Weighted cluster bounds for the t–Jz model on the hexagonal close-packed lattice at n = 1/3

Spin-½ electrons move on an infinite three-dimensional lattice with sites A and B in each cell, and the operators c are projected so that no site is doubly occupied. Each cell's bonds, with the far end's cell offset in brackets, are of two types:
  α: A–B, B–A(1,0,0), B–A(0,1,0), B–A(0,0,1), B–A(1,0,1), B–A(0,1,1)
  β: A–A(1,0,0), B–B(1,0,0), A–A(0,1,0), B–B(0,1,0), A–A(1,−1,0), B–B(1,−1,0)
Each site has twelve bonds.

  H = Σ_bonds [−t T_ij + Jz(Sᶻ_i Sᶻ_j − (1/4) n_i n_j)],

with T_ij = Σ_σ (c†_iσ c_jσ + h.c.), n_i = n_i↑ + n_i↓ and S_i the spin at i. Here t = 1 and Jz = 0.5. There are n = 1/3 electrons per site, or 2/3 per cell, with any magnetization, and e is the ground-state energy per site. How well do clusters of 2 to 10 sites bound e from below?

Bounds are rounded outwards (lower ones down, upper ones up), and a tiny safety margin can shift even round values. Unless stated otherwise, gaps and percentages come from the printed numbers.

Single bonds. Sharing each site's terms equally among its bonds writes H − μ Σ n_i, with μ = −12, as a sum of two-site operators h.
  α, 6 per cell: h = −T_12 + 0.5 Sᶻ_1 Sᶻ_2 − 0.125 n_1 n_2 + (n_1 + n_2). With N = 0 to 2 electrons the lowest levels are 0, 0 and 1.75.
  β, 6 per cell: the same h as α.
A cell has ⟨Σ n_i⟩ = 2/3, so e ≥ [6 × (0) + 6 × (0) − 12 × 2/3]/2 = −4.0000.

Upper bounds come from trial states. Uncorrelated sites, filled at random, have energy −1/12. A Fermi sea with one fixed spin direction on each site (a net spin of 0.17 per site) gives e ≤ −1.4224. Separate rods holding 5/9 of the bonds, in matrix-product states of bond dimension 50, give e ≤ −1.3456. A gap is the distance from a lower bound to −1.4224, relative to the energy −1/12 + 1.4224 ≈ 1.3391 gained over the uncorrelated sites.

Anderson's clusters. Averaging a ground state over the lattice's symmetries keeps its energy and gives equivalent terms equal means. All sites are equivalent. So if a cluster operator h has the same total coefficient, for each type of term, as one cell of H − μ Σ n_i, then 2e − (2/3)μ = ⟨h⟩, which is at least the lowest level λ of h over all sectors of particle number and Sᶻ. Each bound has its own best μ, and a cluster's means refer to a mixture of the lowest states of h with the right density. The table gives the lower bound on e when each total is shared equally, and when the shares are optimized. Sites are named by position, so B100 is site B of cell (1,0,0).
row | sites | shape | bonds | largest sector | equal weights | optimized | gap | seconds
(a) | A000 B000 A010 | triangle | 2α 1β | 6 | −4.0981 | −4.0001 | 192% | <0.1
(b) | A000 B000 A010 A100 | complete graph | 3α 3β | 12 | −3.4167 | −3.4167 | 149% | <0.1
(c) | B000 A001 B001 A011 A101 | seven triangles | 6α 3β | 30 | −3.3972 | −3.3175 | 142% | 0.1
(d) | B000 A010 B010 A100 B100 A110 | eight triangles | 6α 6β | 90 | −3.3273 | −3.3273 | 142% | <0.1
(e) | A011 B100 A101 B101 A111 A201 | eight triangles | 6α 5β | 90 | −3.3966 | −3.3022 | 140% | 0.2
(f) | A000 B000 A010 B010 A100 B100 A110 | eleven triangles | 7α 8β | 210 | −3.0228 | −2.9709 | 116% | 1
(g) | A021 B110 A111 B111 A121 A201 A211 | nine triangles | 6α 7β | 210 | −3.1362 | −3.0102 | 119% | 0.9
(h) | A000 B000 A010 B010 A100 B100 A110 B110 | 14 triangles | 8α 10β | 560 | −2.9227 | −2.8310 | 105% | 2
(i) | A010 B010 A020 A100 B100 A110 B110 A200 | 13 triangles | 7α 10β | 560 | −2.9559 | −2.8129 | 104% | 3
(j) | B000 B001 B010 A011 B011 B100 A101 B101 A111 | 15 triangles | 12α 9β | 1680 | −2.9051 | −2.8609 | 107% | 4
(k) | A011 B011 B100 A101 B101 A111 B111 A201 A211 | 15 triangles | 10α 10β | 1680 | −2.7630 | −2.6058 | 88% | 8
(l) | B000 A001 B001 B010 A011 B011 B100 A101 B101 A111 | 20 triangles | 14α 11β | 4200 | −2.7040 | −2.6421 | 91% | 20
(m) | B010 A011 B011 A021 B100 A101 B101 B110 A111 A201 | 20 triangles | 13α 11β | 4200 | −2.6841 | −2.4978 | 80% | 33
Optimized, (k) with 9 sites beats every equal-weight row. At equal size, optimized (e) beats (d), (i) beats (h), (k) beats (j) and (m) beats (l) despite having fewer bonds.

Number the sites as listed, from 1. Row (c) has bonds α 12 14 15 23 34 35, β 24 25 45. Its optimized weights, at μ = −6.57, round to
  h = −6(T_12 + T_14 + T_15 + T_23 + T_34 + T_35)/6 − 6(T_24 + T_25 + T_45)/3 + 3(Sᶻ_1 Sᶻ_2 + Sᶻ_1 Sᶻ_4 + Sᶻ_1 Sᶻ_5 + Sᶻ_2 Sᶻ_3 + Sᶻ_3 Sᶻ_4 + Sᶻ_3 Sᶻ_5)/6 + 3(Sᶻ_2 Sᶻ_4 + Sᶻ_2 Sᶻ_5 + Sᶻ_4 Sᶻ_5)/3 − 0.75(n_1 n_2 + n_1 n_4 + n_1 n_5 + n_2 n_3 + n_3 n_4 + n_3 n_5)/6 − 0.75(n_2 n_4 + n_2 n_5 + n_4 n_5)/3 + 3.27(n_1 + n_3)/2 + 9.87(n_2 + n_4 + n_5)/3.
With 0, 1, 2, … electrons the lowest levels are about 0.00, −2.253, −2.256, 0.26, 4.85, 11.14. The proved minimum gives e ≥ [−2.2559 − 6.57 × 2/3]/2 ≥ −3.3180. A separate certificate, not shown, has less rounded coefficients, and its own minimum over all particle numbers gives −3.3175.

Row (e) has bonds α 23 25 26 34 45 46, β 13 15 35 36 56. Its optimized weights, at μ = −1.45, round to
  h = −4.53(T_23 + T_25 + T_34 + T_45)/4 − 1.47(T_26 + T_46)/2 − 2.74(T_13 + T_15)/2 − 1.12 T_35 − 2.14(T_36 + T_56)/2 + 1.84(Sᶻ_2 Sᶻ_3 + Sᶻ_2 Sᶻ_5 + Sᶻ_3 Sᶻ_4 + Sᶻ_4 Sᶻ_5)/4 + 1.16(Sᶻ_2 Sᶻ_6 + Sᶻ_4 Sᶻ_6)/2 + 2.18(Sᶻ_1 Sᶻ_3 + Sᶻ_1 Sᶻ_5)/2 − 0.03 Sᶻ_3 Sᶻ_5 + 0.85(Sᶻ_3 Sᶻ_6 + Sᶻ_5 Sᶻ_6)/2 + 0.34(n_2 n_3 + n_2 n_5 + n_3 n_4 + n_4 n_5)/4 − 1.09(n_2 n_6 + n_4 n_6)/2 − 2.14(n_1 n_3 + n_1 n_5)/2 + 1.26 n_3 n_5 + 0.13(n_3 n_6 + n_5 n_6)/2 + 0.27 n_1 − 0.14(n_2 + n_4)/2 + 2.37(n_3 + n_5)/2 + 0.4 n_6.
The levels are about 0.00, −3.62, −5.638, −5.635, −5.03, −3.08, 0.31. The proved minimum gives e ≥ [−5.6376 − 1.45 × 2/3]/2 ≥ −3.3022.

Row (h) has bonds α 12 23 25 34 47 56 67 78, β 13 15 24 26 35 37 46 48 57 68. In its certificate, at μ = −1.61, h is the sum over rows of the coefficient times the average of the operators.
operators | equal share | mean at equal shares (uncertified) | optimized coefficient, rounded
T_ij on α bonds, total −6:
  T_12, T_78 | 1/4 | 0.52 | −2.41
  T_23, T_25, T_47, T_67 | 1/2 | 0.53 | −2.19
  T_34, T_56 | 1/4 | 0.43 | −1.4
T_ij on β bonds, total −6:
  T_13, T_15, T_48, T_68 | 2/5 | 0.46 | −2.21
  T_24, T_26, T_37, T_57 | 2/5 | 0.38 | −3.63
  T_35, T_46 | 1/5 | 0.51 | −0.16
Sᶻ_i Sᶻ_j on α bonds, total 3:
  Sᶻ_1 Sᶻ_2, Sᶻ_7 Sᶻ_8 | 1/4 | −0.01 | 4.64
  Sᶻ_2 Sᶻ_3, Sᶻ_2 Sᶻ_5, Sᶻ_4 Sᶻ_7, Sᶻ_6 Sᶻ_7 | 1/2 | −0.02 | −2.88
  Sᶻ_3 Sᶻ_4, Sᶻ_5 Sᶻ_6 | 1/4 | −0.01 | 1.24
n_i n_j on α bonds, total −0.75:
  n_1 n_2, n_7 n_8 | 1/4 | 0.06 | −1.53
  n_2 n_3, n_2 n_5, n_4 n_7, n_6 n_7 | 1/2 | 0.07 | 1.23
  n_3 n_4, n_5 n_6 | 1/4 | 0.07 | −0.45
Sᶻ_i Sᶻ_j on β bonds, total 3:
  Sᶻ_1 Sᶻ_3, Sᶻ_1 Sᶻ_5, Sᶻ_4 Sᶻ_8, Sᶻ_6 Sᶻ_8 | 2/5 | −0.01 | −0.16
  Sᶻ_2 Sᶻ_4, Sᶻ_2 Sᶻ_6, Sᶻ_3 Sᶻ_7, Sᶻ_5 Sᶻ_7 | 2/5 | −0.01 | 4.86
  Sᶻ_3 Sᶻ_5, Sᶻ_4 Sᶻ_6 | 1/5 | −0.02 | −1.7
n_i n_j on β bonds, total −0.75:
  n_1 n_3, n_1 n_5, n_4 n_8, n_6 n_8 | 2/5 | 0.07 | −0.93
  n_2 n_4, n_2 n_6, n_3 n_7, n_5 n_7 | 2/5 | 0.09 | −0.79
  n_3 n_5, n_4 n_6 | 1/5 | 0.07 | 0.97
n_i, total 3.22:
  n_1, n_8 | 1/4 | 0.32 | 1.75
  n_2, n_7 | 1/4 | 0.35 | 1.78
  n_3, n_4, n_5, n_6 | 1/2 | 0.33 | −0.31
The levels are about 0.00, −2.71, −4.589, −4.589, −4.589, −4.13, −3.54, −2.64, −2.07. The proved minimum gives e ≥ [−4.5891 − 1.61 × 2/3]/2 ≥ −2.8313. A separate certificate with less rounded coefficients gives −2.8310. Equal weights let ⟨T_35⟩ exceed ⟨T_24⟩ by 0.13, and the optimum brings both to about 0.42.

Reweighting (h) gains 0.0917, or 6.1% of its gap at equal weights. By the unrounded bounds of separate runs, reweighting only T_ij gives 61% of that gain, only Sᶻ_i Sᶻ_j gives 35%, only n_i n_j gives 9% and only n_i gives 2%. Reweighting all but T_ij gives 69%, all but Sᶻ_i Sᶻ_j gives 91%, all but n_i n_j gives 97% and all but n_i gives 97%.

The gap 1.4086 of (h) splits among the terms of H by the difference of their uncertified means:
term | coefficient per site | mean in the bound | in the best trial state | part of the gap
T_ij on α bonds | −3 | 0.4968 | 0.2249 | 0.816
T_ij on β bonds | −3 | 0.4154 | 0.2247 | 0.572
Four smaller terms, not listed, make up 0.021.

Result: −2.4978 ≤ e ≤ −1.4224, a gap of 80%. The lower bound comes from row (m), by a separate certificate that is not shown.